A moment hierarchy for spins 1 on a ring of 17

All 17 sites have spin s = 1. H = Σ J Sᵢ·Sⱼ over 17 bonds:
J = 1 on the path 1–2–…–17, 1–17
It has 1.3×10⁸ states and 34 site symmetries. Enclose its ground-state energy E₀.

Bounds are rounded outwards (lower ones down, upper ones up), and μ is rounded up. Gaps and percentages come from the printed bounds.

Luttinger–Tisza. The matrix J has det(x − J) = (x − 2)(x⁸ + x⁷ − 7x⁶ − 6x⁵ + 15x⁴ + 10x³ − 10x² − 4x + 1)². Its lowest eigenvalue is about −1.9659 (2-fold), so J + μ ⪰ 0 for μ = 1.966. Then H + ½Σ μSᵢ² is a sum of squares, and E₀ ≥ −½Σ μ s(s+1) = −½(17×1.966×2) ≥ −33.422. With s² instead, unentangled states have ⟨H⟩ ≥ −16.711.

Or split H into solvable pieces and their symmetry images, and add up the minima. S(A) sums the spins on the sites A:
  0.5 S₁·S(2,17) ≥ −0.5×1×(2 + 1) = −1.5 [17 images]
Pairs in several pieces get their full J: 2×0.5 = 1 on 1–2 (and pairs equivalent by symmetry). So E₀ ≥ −17×1.5 = −25.5. Luttinger–Tisza's optimum would make 0.5 S₁·S(2,17) ≈ −1.97, below its minimum.

Singlets on 1–17, 3–4, 5–6, 7–8, 9–10, 11–12, 13–14, 15–16 give E₀ ≤ −8×2 = −16.

Matrix-product states of spin 0 keeping 10, 30 and 100 multiplets (2 s) certify E₀ ≤ −23.794, −23.804 and −23.804. From below, minimize ⟨H⟩ over moments that obey ⟨O†O⟩ ≥ 0 for O in a growing span of operators, and two commutator conditions that any ground state meets. Quadratics are Sᵢ·Sⱼ, Sᵢ×Sⱼ and the symmetric traceless tensors SᵢᵃSⱼᵇ (also with i = j). Gaps are relative to the best trial energy, −23.804:
  the identity and the 17 spins, which is Luttinger–Tisza with the best μ (8 moments, <0.1 s): E₀ ≥ −33.422, gap 40%
  + quadratics on the 17 bonds (46 moments, 0.1 s): E₀ ≥ −24.550, gap 3.1%
  + quadratics on 34 pairs within distance 2 (94 moments, 0.1 s): E₀ ≥ −24.395, gap 2.5%
  + quadratics on all 136 pairs (332 moments, 1 s): E₀ ≥ −24.064, gap 1.1%
  + ⟨[H, Sᵢ·Sⱼ×Sₖ]⟩ = 0 (332 moments, 0.7 s): E₀ ≥ −24.055, gap 1.1%
  + ⟨[O†, [H, O]]⟩ ≥ 0 (332 moments, 2 s): E₀ ≥ −23.986, gap 0.76%
  + Sᵢ(Sⱼ·Sₖ) and Sᵢ·Sⱼ×Sₖ on connected sites (468 moments, 3 s): E₀ ≥ −23.879, gap 0.32%
So −1.4047 ≤ E₀/17 ≤ −1.4002. Entanglement gains at least −16.711 + 23.804 = 7.093, and the enclosure's width, 0.075, is 1.1% of that.

The quadratics gain 9.358 in reaching −24.064. That bound falls to −24.399 (4% of the gain lost) without Sᵢ·Sⱼ, falls to −27.604 (38% of the gain lost) without Sᵢ×Sⱼ and falls to −24.099 (under 1% of the gain lost) without the tensors.

Uncertified mean ⟨Sᵢ·Sⱼ⟩ in the last relaxation (trial state in brackets):
  distance 1: −1.405 (−1.400) on 17 pairs like 1–2
  distance 2: 0.745 (0.739) on 17 pairs like 1–3
  distance 3: −0.558 (−0.552) on 17 pairs like 1–4
  distance 4: 0.386 (0.378) on 17 pairs like 1–5
  distance 5: −0.279 (−0.273) on 17 pairs like 1–6
  distance 6: 0.184 (0.178) on 17 pairs like 1–7
  distance 7: −0.107 (−0.103) on 17 pairs like 1–8
  distance 8: 0.034 (0.033) on 17 pairs like 1–9
The pieces' gap of 7.1% arises as the trial state's unrounded correlations give 0.5 S₁·S(2,17) ≈ −1.40 against −1.5.

With ⟨H⟩ at most the trial energy, quadratics and commutators certify that in any ground state ⟨Sᵢ·Sⱼ⟩, averaged over the 17 pairs like 1–3, is in [0.678, 0.796], out of [−2, 1]. Likewise S(S+1) ≤ 1.7, so the total spin is 0.